# Onsager's bound, improved by the squares of the random-phase approximation: the valence electrons of hydrogen selenide with its Se–H3 bond stretched to 1.90 Å

Hydrogen selenide (H₂Se, SMILES [SeH2]), with its Se–H3 bond stretched from 1.44 to 1.90 Å. Bond lengths in Å: Se–H2 1.44. We keep 8 electrons in 6 delocalized RHF/def2-SVP orbitals, named by their main parts, and freeze the other 28. Filled in the mean field: 1 = s(Se) + σ(Se–H2) + σ(Se–H3), 2 = s(Se) − σ(Se–H2) + σ(Se–H3), 3 = s(Se) − σ(Se–H3), 4 = p(Se). Empty: 5 = σ*(Se–H3), 6 = σ*(Se–H2). The exchange integrals (pq|pq) listed below are rounded up, to keep the repulsion positive.

H = Σ h_pq E_pq + ½ Σ (pq|rs) (E_pq E_rs − δ_qr E_ps), where E_pq = a†_p↑ a_q↑ + a†_p↓ a_q↓. It is defined by these rounded integrals, in millihartree, with h_pq = h_qp and (pq|rs) = (qp|rs) = (rs|pq). Any others are zero.
h11 = −3500, h22 = −2986, h33 = −2759, h44 = −2850, h55 = −2473, h66 = −2497, h12 = 21, h13 = −39, h15 = −166, h16 = −243, h23 = −59, h25 = −144, h26 = 85, h35 = 265, h36 = 35, h56 = 5
(11|11) = 468, (11|22) = 418, (11|33) = 361, (11|44) = 410, (11|55) = 353, (11|66) = 428, (22|22) = 421, (22|33) = 331, (22|44) = 354, (22|55) = 328, (22|66) = 429, (33|33) = 394, (33|44) = 330, (33|55) = 402, (33|66) = 307, (44|44) = 423, (44|55) = 320, (44|66) = 348, (55|55) = 451, (55|66) = 298, (66|66) = 492
(12|12) = 108, (13|13) = 67, (14|14) = 78, (15|15) = 43, (16|16) = 61, (23|23) = 40, (24|24) = 23, (25|25) = 32, (26|26) = 103, (34|34) = 20, (35|35) = 118, (36|36) = 17, (45|45) = 15, (46|46) = 20, (56|56) = 15
(11|12) = −31, (11|13) = 11, (11|15) = 29, (11|16) = 49, (11|23) = 18, (11|25) = 27, (11|26) = −2, (11|35) = −65, (11|36) = −3, (11|56) = −3, (22|12) = −36, (22|15) = 28, (22|16) = −5, (22|23) = 18, (22|25) = 23, (22|26) = 29, (22|35) = −36, (22|56) = −9, (33|12) = 34, (33|13) = −14, (33|15) = 2, (33|16) = 29, (33|23) = −19, (33|25) = −10, (33|26) = −30, (33|35) = 24, (33|36) = −7, (33|56) = 10, (44|12) = 17, (44|13) = 26, (44|15) = 26, (44|16) = 48, (44|23) = 20, (44|25) = 31, (44|26) = −31, (44|35) = −58, (44|36) = −9, (44|56) = −3, (55|12) = 37, (55|13) = −35, (55|15) = 6, (55|16) = 31, (55|23) = −43, (55|25) = −15, (55|26) = −30, (55|35) = 67, (55|56) = 16, (66|12) = −85, (66|13) = 2, (66|15) = 23, (66|16) = −6, (66|23) = 28, (66|25) = 15, (66|26) = 80, (66|35) = −54, (66|36) = 11, (66|56) = −10
(12|13) = 9, (12|15) = 12, (12|23) = −6, (12|25) = 14, (12|26) = −76, (12|35) = 15, (12|36) = −23, (12|56) = 3, (13|15) = −28, (13|16) = 1, (13|23) = 36, (13|25) = 11, (13|26) = −21, (13|35) = −51, (13|36) = 3, (13|56) = −20, (14|24) = 20, (14|34) = 18, (14|45) = 12, (14|46) = 24, (15|16) = 3, (15|23) = −2, (15|25) = 19, (15|26) = −3, (15|35) = −9, (15|36) = −14, (15|56) = 9, (16|23) = −9, (16|25) = 4, (16|26) = −36, (16|35) = −19, (16|36) = −2, (16|56) = 8, (23|25) = 8, (23|26) = 1, (23|35) = −46, (23|36) = −7, (23|56) = −8, (24|34) = 7, (24|45) = 8, (24|46) = −4, (25|26) = −14, (25|35) = −37, (25|36) = −5, (25|56) = −9, (26|35) = 2, (26|36) = 21, (34|45) = −8, (34|46) = 2, (35|36) = 7, (35|56) = 16, (36|56) = −7, (45|46) = 2

Proved bounds are rounded outwards, the gaps between them come from the printed numbers, and a number after “at most” is rounded up. Means, estimates and other approximate numbers below are rounded one at a time, so a list of them can miss its exact total in the last digit, and one that shows as zero may just be small. The bounds and gains that are used to compare choices come from unrounded coefficients, so a proof with rounded ones can differ from them. Choices that are combined are tuned again together, so their gains do not simply add.

The aim is to bound the lowest energy E of 8 electrons from below, by writing H as nonnegative operators plus a one-electron operator. Write E12 for E_pq with p = 1 and q = 2, n1 = E11, T12 = E12 + E21 and |A|² = A†A.

## The repulsion as a sum of squares

Measure the densities from their mean-field values: δn1 = n1 − 2, δn2 = n2 − 2, δn3 = n3 − 2, δn4 = n4 − 2, δn5 = n5 and δn6 = n6. Let X_pq be δn_p for p = q and T_pq for p < q, and W = ½ Σ (pq|rs) X_pq X_rs, summed over p ≤ q and r ≤ s. Then H − W = Σ h_pq E_pq + J − S. Here J is the mean field's Hartree potential less its Hartree energy, and S = ½ Σ (pr|rq) E_pq is the self-interaction:
J = −12228 + 3314 n1 + 3048 n2 + 2832 n3 + 3034 n4 + 2806 n5 + 3024 n6 − 32 T12 + 46 T13 + 170 T15 + 242 T16 + 74 T23 + 142 T25 − 68 T26 − 270 T35 − 38 T36 − 10 T56
S = 412.5 n1 + 363.5 n2 + 328 n3 + 289.5 n4 + 337 n5 + 354 n6 − 14 T12 − T13 + 9 T15 + 1.5 T16 − 0.5 T23 − 9 T25 + 44.5 T26 + 28 T35 + 12 T36 + 2 T56

Completing the square in each X in turn (a Cholesky factorization) writes W as a sum of squares of Hermitian operators, whose weights are all positive: δn1 234, δn2 24, δn3 57, δn4 29, δn5 19, δn6 22, T12 19, T13 24, T14 39, T15 0.94, T16 0.69, T23 2.1, T24 8.9, T25 2.3, T26 1.8, T34 7.8, T35 5.4, T36 1.7, T45 1.7, T46 3.2, T56 0.39. Dropping W, as Onsager did, leaves
H ≥ −12228 − 598.5 n1 − 301.5 n2 − 255 n3 − 105.5 n4 − 4 n5 + 173 n6 + 3 T12 + 8 T13 − 5 T15 − 2.5 T16 + 15.5 T23 + 7 T25 − 27.5 T26 − 33 T35 − 15 T36 − 7 T56
A one-electron operator is least when the lowest eigenvectors of its matrix are filled with two electrons each. Its eigenvalues, rounded down, are −598.8, −308.1, −254.9, −105.5, 0.2 and 175.4, so E ≥ −12228 − 2·598.8 − 2·308.1 − 2·254.9 − 2·105.5 = −14762.6. Here and below, weights and slacks are shown rounded, but the weights' signs and the bounds on the eigenvalues were checked in exact arithmetic.

## A trial state

H is small enough to diagonalize numerically, so we use the ground state and its energy to choose a short trial state, allowing up to seven configurations and 26 determinants in all. For an upper bound, mix these configurations, where |2↑↓220⟩ means a†_1↑ a†_1↓ a†_2↑ a†_3↓ a†_4↑ a†_4↓ a†_5↑ a†_5↓ acting on the vacuum, and so on:
φ1 = |222200⟩
φ2 = |220220⟩
φ3 = |202202⟩
φ4 = |2↑↓220⟩ − |2↓↑220⟩
φ5 = |↑↓2202⟩ − |↓↑2202⟩
φ6 = |022202⟩
φ7 = |↑2↓2↑↓⟩ − |↑2↓2↓↑⟩ − |↓2↑2↑↓⟩ + |↓2↑2↓↑⟩
The determinant |222200⟩ has the energy −2·3500 − 2·2986 − 2·2759 − 2·2850 + 468 + 421 + 394 + 423 + 4·418 + 4·361 + 4·410 + 4·331 + 4·354 + 4·330 − 2·108 − 2·67 − 2·78 − 2·40 − 2·23 − 2·20 = −14340. By the Slater–Condon rules, the lower triangle of ⟨φi|H + 14340|φj⟩ is
φ1: 0
φ2: 118, 619
φ3: 103, 0, 1115
φ4: 74, −60, 0, 1480
φ5: 72, 0, −196, 0, 3114
φ6: 61, 0, 108, 0, −206, 1836
φ7: 66, −42, 0, −4, 36, −42, 4706
Take ψ = 100 φ1 − 18 φ2 − 9 φ3 − 5 φ4 − 3 φ5 − 3 φ6 − 2 φ7. Then ⟨ψ|H + 14340|ψ⟩ = −421591 and ⟨ψ|ψ⟩ = 10498, so E ≤ −14340 − 421591/10498 ≤ −14380.1.

## Where the slack is

Dropping W treats every X as if it could stay at zero. But in |222200⟩ a transition density T_ia, from an orbital i to an emptier orbital a, has ⟨T_ia²⟩ = n_i − n_a, so the loss should be near ½ Σ (n_i − n_a)(ia|ia) = 43 + 61 + 32 + 103 + 118 + 17 + 15 + 20 = 409. The bounds are in fact about 382.5 apart, of which ⟨W⟩ in ψ is 337.8, and 44.6 is the one-electron operator's mean in ψ above its minimum. Rounding accounts for the remaining 0.1.

## Squares that nearly vanish on the ground state

The de-excitation E_ia gives zero on the mean-field state, so a square built around it wastes little. With a little T_ia added, w E_ia + c T_ia = (w + c) E_ia + c E_ai has the form of an annihilation operator of the random-phase approximation. For any C = Σ c_pq X_pq and w > 0,
|w E_ia + C|²/w = w E_ai E_ia + ½ (T_ia C + C T_ia) + C²/w + ½ [E_ai − E_ia, C].
The two middle terms come out of W. The commutator is a one-electron operator, by [E_pq, E_rs] = δ_qr E_ps − δ_ps E_rq. The first term has to be paid for by the gap between the two orbitals' levels, which are the coefficients of n_i and n_a in the bound on H above. The operator E_ai E_ia is at most 2, and vanishes if a is empty or i is full, so for any split w = u + v with u, v ≥ 0,
2u (2 − n_i) + 2v n_a − w E_ai E_ia ≥ 0.
Subtracting this from H raises level i by 2u and lowers level a by 2v. For an estimate take C = c T_ia alone. It uses up the term ½ K T_ia² of W, where K = (ia|ia), when c + c²/w = K/2, and its commutator c (n_a − n_i) then gains c for each electron that i has more than a. The levels meet when 2w + 2c reaches their gap Δ, which gives c = KΔ/(2K + 2Δ).

| excitation i → a | K | Δ | c | w | estimated gain |
| --- | --- | --- | --- | --- | --- |
| 1 → 5 | 43 | 594.5 | 20 | 277 | 40 |
| 1 → 6 | 61 | 771.5 | 28.3 | 357 | 57 |
| 2 → 5 | 32 | 297.5 | 14.4 | 134 | 29 |
| 2 → 6 | 103 | 474.5 | 42.3 | 195 | 85 |
| 3 → 5 | 118 | 251 | 40.1 | 85 | 80 |
| 3 → 6 | 17 | 428 | 8 | 206 | 16 |
| 4 → 5 | 15 | 101.5 | 6.5 | 44 | 13 |
| 4 → 6 | 20 | 278.5 | 9.3 | 130 | 19 |

Excitations that share an orbital have to share its distance from the Fermi level, so begin with the best set that share none, leaving out any that gains under a tenth as much as the largest. That is 2 → 6 and 3 → 5, for an estimated gain of 165. Once T_ia² is used up, W can stay positive only if its other terms with T_ia go too. So each further X_pq enters C with about (ia|pq)/(1 + 2c/w), less whatever any other squares already take of that coupling. Since all the levels have to fit around one Fermi level, we take w and its split into u and v from a numerical optimization of every coefficient, and then tune them to suit this rule for C.

For 2 → 6 take u = 68 and v = 71:
272 − 136 n2 + 142 n6 − 139 E62E26 ≥ 0
|139 E26 + C26|²/139 ≥ 0, with C26 = 39.9 T26 − 1.1 δn1 + 18.5 δn2 − 19.1 δn3 − 19.5 δn4 − 19.3 δn5 + 51 δn6 − 48.3 T12 − 13.2 T13 − 1.9 T15 − 22.8 T16 + 0.8 T23 − 8.8 T25 + 0.8 T35 + 13.3 T36 − 0.1 T56
½ [E62 − E26, C26] = −39.9 n2 + 39.9 n6 + 11.4 T12 − 24.15 T16 − 6.65 T23 + 0.05 T25 − 16.25 T26 + 0.4 T36 − 4.4 T56

For 3 → 5 take u = 54 and v = 0:
216 − 108 n3 − 54 E53E35 ≥ 0
|54 E35 + C35|²/54 ≥ 0, with C35 = 35.5 T35 − 28 δn1 − 15.6 δn2 + 10.5 δn3 − 24.9 δn4 + 29 δn5 − 23.6 δn6 + 6.7 T12 − 21.9 T13 − 3.9 T15 − 8.1 T16 − 19.9 T23 − 15.9 T25 + 0.3 T26 + 3 T36 + 6.9 T56
½ [E53 − E35, C35] = −35.5 n3 + 35.5 n5 + 1.95 T13 − 10.95 T15 + 7.95 T23 − 9.95 T25 − 9.25 T35 − 3.45 T36 + 1.5 T56

Subtract all these nonnegative operators from H. An exact Cholesky factorization confirms that what remains of W is still a sum of squares. Its terms in the T_ia² are roughly
21 T15² + 26 T16² + 11 T25² + 0.15 T26² + 0.16 T35² + 7.1 T36² + 7.5 T45² + 10 T46²
Dropping it leaves
H ≥ −12716 − 598.5 n1 − 125.6 n2 − 111.5 n3 − 105.5 n4 − 39.5 n5 − 8.9 n6 − 8.4 T12 + 6.05 T13 + 5.95 T15 + 21.65 T16 + 14.2 T23 + 16.9 T25 − 11.25 T26 − 23.75 T35 − 11.95 T36 − 4.1 T56
Its eigenvalues, rounded down, are −599.7, −141.5, −107, −105.5, −31 and −5.1, so E ≥ −12716 − 2·599.7 − 2·141.5 − 2·107 − 2·105.5 = −14623.4.

The lower bound is at most 243.3 below the upper bound. Evaluating each nonnegative part in ψ shows where that slack lies.

| part | slack |
| --- | --- |
| the bound on E62E26 | 3.7 |
| the square for 2 → 6 | 16.2 |
| the bound on E53E35 | 3.7 |
| the square for 3 → 5 | 20.7 |
| what remains of W | 163.1 |
| the one-electron part | 35.8 |
| rounding of the total and of the rows above | 0.1 |

## What to add next

- A square for another excitation takes its exchange integral out of W, but competes for the same gaps.
- The bound on E_ai E_ia is loose when both electrons have moved from i to a. Squares of pair operators can put that slack to use. A plain square leaves a loss of K − 2c = K²/(K + Δ), which is roughly twice the pair's true correlation energy, so they should win back about half of that.
- Any sum q of the δn is an integer, so q(q + 1) ≥ 0 and q(q − 1) ≥ 0. Subtracting a multiple of the first spends some of W to lower those orbitals' levels, and of the second to raise them, which can leave more room for u and v.
- A leftover term in T_ia lets the one-electron part mix i and a without paying any repulsion. Centring the squares on another density adds that density's potential, which can cancel the term.

With every coefficient optimized numerically, the inequalities used so far would give about −14621.2. The table has a selection of candidates. Of the other excitations, we try only the five with the largest estimated gains. The last column is how much each candidate would add to that, optimized in the same way (computed, not proved).

| candidate | evidence | gain |
| --- | --- | --- |
| a square for 1 → 5 | what remains of W's T15² term is 41 in ψ, and level 5 is now 559 above level 1 | 48.8 |
| a square for 1 → 6 | what remains of W's T16² term is 48 in ψ, and level 6 is now 590 above level 1 | 53.3 |
| a square for 2 → 5 | what remains of W's T25² term is 21 in ψ, and level 5 is now 86 above level 2 | 16.5 |
| a square for 3 → 6 | what remains of W's T36² term is 13 in ψ, and level 6 is now 103 above level 3 | 8.6 |
| a square for 4 → 6 | what remains of W's T46² term is 20 in ψ, and level 6 is now 97 above level 4 | 17.1 |
| pair squares for 2 → 6 | ½ K²/(K + Δ) ≈ 9.2 | 9.1 |
| pair squares for 3 → 5 | ½ K²/(K + Δ) ≈ 18.9 | 12.9 |
| a downward shift of level 4 | now at −106 | 0.0 |
| an upward shift of level 5 | now at −40 | 0.7 |
| new centres | T35 has the coefficient −24, and level 5 is now 72 above level 3 | 29.2 |

Go through the best candidates in order of gain, keeping each that still adds enough to those already kept, up to three now and two more in a second and last round. What counts as enough is set afresh in each round, from its best gain and the distance to the upper bound. Take a square for 1 → 6, a square for 1 → 5 and new centres, for a bound of about −14506.8.

After that the others would add: a square for 2 → 5, 14.7; a square for 3 → 6, 8.9; a square for 4 → 6, 15.6; pair squares for 2 → 6, 6.9; pair squares for 3 → 5, 10.5; a downward shift of level 4, 0.0; an upward shift of level 5, 0.9.

Take a square for 4 → 6 and a square for 2 → 5 as well, for a bound of about −14477.2.

## The improved proof

Start again from Onsager's form of H, with new weights and with operators D in place of the C. The weights are found as before, and the D follow the same rule as the C. With that rule and the rounding, the proof can fall short of the optimized bound.

For 2 → 6 take u = 57 and v = 68:
228 − 114 n2 + 136 n6 − 125 E62E26 ≥ 0
|125 E26 + D26|²/125 ≥ 0, with D26 = 38.3 T26 + 3.3 δn1 + 18.5 δn2 − 16.6 δn3 − 14.8 δn4 − 16.1 δn5 + 50 δn6 − 47.2 T12 − 13.3 T13 − 0.9 T15 − 11.2 T16 − 0.4 T23 − 6.6 T25 − 0.1 T35 + 13 T36 + 0.5 T56
½ [E62 − E26, D26] = −38.3 n2 + 38.3 n6 + 5.6 T12 − 23.6 T16 − 6.5 T23 − 0.25 T25 − 15.75 T26 − 0.2 T36 − 3.3 T56

For 3 → 5 take u = 77 and v = 0:
308 − 154 n3 − 77 E53E35 ≥ 0
|77 E35 + D35|²/77 ≥ 0, with D35 = 38.2 T35 − 28.7 δn1 − 15.9 δn2 + 12.3 δn3 − 25 δn4 + 34.3 δn5 − 25.7 δn6 + 8.6 T12 − 25.8 T13 − 2 T15 − 4.1 T16 − 23.5 T23 − 13.2 T25 + 3.2 T36 + 7.7 T56
½ [E53 − E35, D35] = −38.2 n3 + 38.2 n5 + T13 − 12.9 T15 + 6.6 T23 − 11.75 T25 − 11 T35 − 3.85 T36 + 1.6 T56

For 1 → 6 take u = 149 and v = 0:
596 − 298 n1 − 149 E61E16 ≥ 0
|149 E16 + D16|²/149 ≥ 0, with D16 = 25 T16 + 34.5 δn1 − 2.8 δn2 + 20.5 δn3 + 31.7 δn4 + 23.7 δn5 − 0.1 δn6 − 5.8 T12 − 2.9 T13 + 1.1 T15 − 8.6 T23 + 0.7 T25 − 13.4 T26 − 8 T35 + 0.6 T36 + 6.6 T56
½ [E61 − E16, D16] = −25 n1 + 25 n6 + 6.7 T12 − 0.3 T13 − 3.3 T15 + 17.3 T16 − 2.9 T26 − 1.45 T36 + 0.55 T56

For 1 → 5 take u = 101 and v = 0:
404 − 202 n1 − 101 E51E15 ≥ 0
|101 E15 + D15|²/101 ≥ 0, with D15 = 17.9 T15 + 18.7 δn1 + 18.8 δn2 + 2.3 δn3 + 16.1 δn4 + 5.9 δn5 + 15.7 δn6 + 7.8 T12 − 22.2 T13 + 0.8 T16 − 2.3 T23 + 9.4 T25 − 0.7 T26 − 2.7 T35 − 10 T36 + 7.6 T56
½ [E51 − E15, D15] = −17.9 n1 + 17.9 n5 − 4.7 T12 + 1.35 T13 + 6.4 T15 − 3.8 T16 + 3.9 T25 − 11.1 T35 + 0.4 T56

For 4 → 6 take u = 26 and v = 0:
104 − 52 n4 − 26 E64E46 ≥ 0
|26 E46 + D46|²/26 ≥ 0, with D46 = 7.7 T46 + 15.1 T14 − 2.5 T24 + 1.3 T34 + 1.3 T45
½ [E64 − E46, D46] = −7.7 n4 + 7.7 n6 + 7.55 T16 − 1.25 T26 + 0.65 T36 + 0.65 T56

For 2 → 5 take u = 39 and v = 0:
156 − 78 n2 − 39 E52E25 ≥ 0
|39 E25 + D25|²/39 ≥ 0, with D25 = 9.9 T25 + 9.1 δn1 + 10.6 δn2 − 5.4 δn3 + 11.6 δn4 − 4.1 δn5 + 5.7 δn6 + 7 T12 + 3.3 T13 + 3.6 T15 + 0.2 T16 + 0.3 T23 − 2.1 T26 − 6.7 T35 − 0.4 T36 − 5.2 T56
½ [E52 − E25, D25] = −9.9 n2 + 9.9 n5 − 1.8 T12 + 3.5 T15 + 3.35 T23 + 7.35 T25 + 2.6 T26 + 0.15 T35 − 1.05 T56

To recentre, replace each X by X − x in the D and in what remains of W, and each E_ia in its square by E_ia − x_ia/2. These squares stay nonnegative, and the commutators don't change. The x are tuned numerically along with the weights, and x_ia tends to have the opposite sign to the leftover coefficient of T_ia:
−0.02 for δn1, −0.06 for δn2, −0.1 for δn3, −0.06 for δn4, 0.18 for δn5, 0.06 for δn6, 0.06 for T12, 0.1 for T13, 0.06 for T15, −0.14 for T23, −0.04 for T25, 0.04 for T26, −0.06 for T35, 0.32 for T36, 0.16 for T56
The old squares minus the new ones is linear in the X, and joins the one-electron part. It is Σ (pq|rs) x_pq (X_rs − ½ x_rs) + ½ Σ w x_ia (T_ia − ½ x_ia). That comes to
28.404 − 6.16 n1 − 5.22 n2 + 5.04 n3 − 9.32 n4 + 15.96 n5 − 2.4 n6 − 2.52 T12 − 6.5 T13 − 1.13 T15 + 0.48 T16 − 10.32 T23 − 6.06 T25 + 9.36 T26 + 12.03 T35 + 5.96 T36 + 1.46 T56

Subtract all these nonnegative operators from H. An exact Cholesky factorization confirms that what remains of W is still a sum of squares. Its terms in the T_ia² are roughly
0.029 T15² + 0.076 T16² + 0.097 T25² + 0.14 T26² + 0.20 T35² + 6.0 T36² + 7.4 T45² + 0.020 T46²
Dropping it leaves
H ≥ −13995.596 − 61.76 n1 − 66.52 n2 − 57.76 n3 − 55.12 n4 − 54.04 n5 − 36.4 n6 − 5.32 T12 − 0.55 T13 + 0.17 T15 + 0.53 T16 + 1.73 T23 + 1.69 T25 − 0.84 T26 + 0.98 T35 − 4.19 T36 − 4.39 T56
Its eigenvalues, rounded down, are −70.3, −59.7, −57.4, −55.2, −54.9 and −34.5, so E ≥ −13995.596 − 2·70.3 − 2·59.7 − 2·57.4 − 2·55.2 = −14480.796.

The lower bound is at most 100.7 below the upper bound. Evaluating each nonnegative part in ψ shows where that slack lies.

| part | slack |
| --- | --- |
| the bound on E62E26 | 3.4 |
| the square for 2 → 6 | 13.7 |
| the bound on E53E35 | 5.3 |
| the square for 3 → 5 | 10.7 |
| the bound on E61E16 | 0.9 |
| the square for 1 → 6 | 6.0 |
| the bound on E51E15 | 0.9 |
| the square for 1 → 5 | 9.2 |
| the bound on E64E46 | 0.0 |
| the square for 4 → 6 | 4.7 |
| the bound on E52E25 | 1.5 |
| the square for 2 → 5 | 6.0 |
| what remains of W | 34.5 |
| the one-electron part | 3.8 |
| rounding of the total and of the rows above | 0.1 |

## Result

So, rounding outwards, −14480.8 ≤ E ≤ −14380.1 is proved for this Hamiltonian. The window is 100.7 millihartree wide, against the 40.1 by which the upper bound lies below the mean-field determinant. Diagonalizing in floating point gives E ≈ −14386.2, which isn't part of the proof.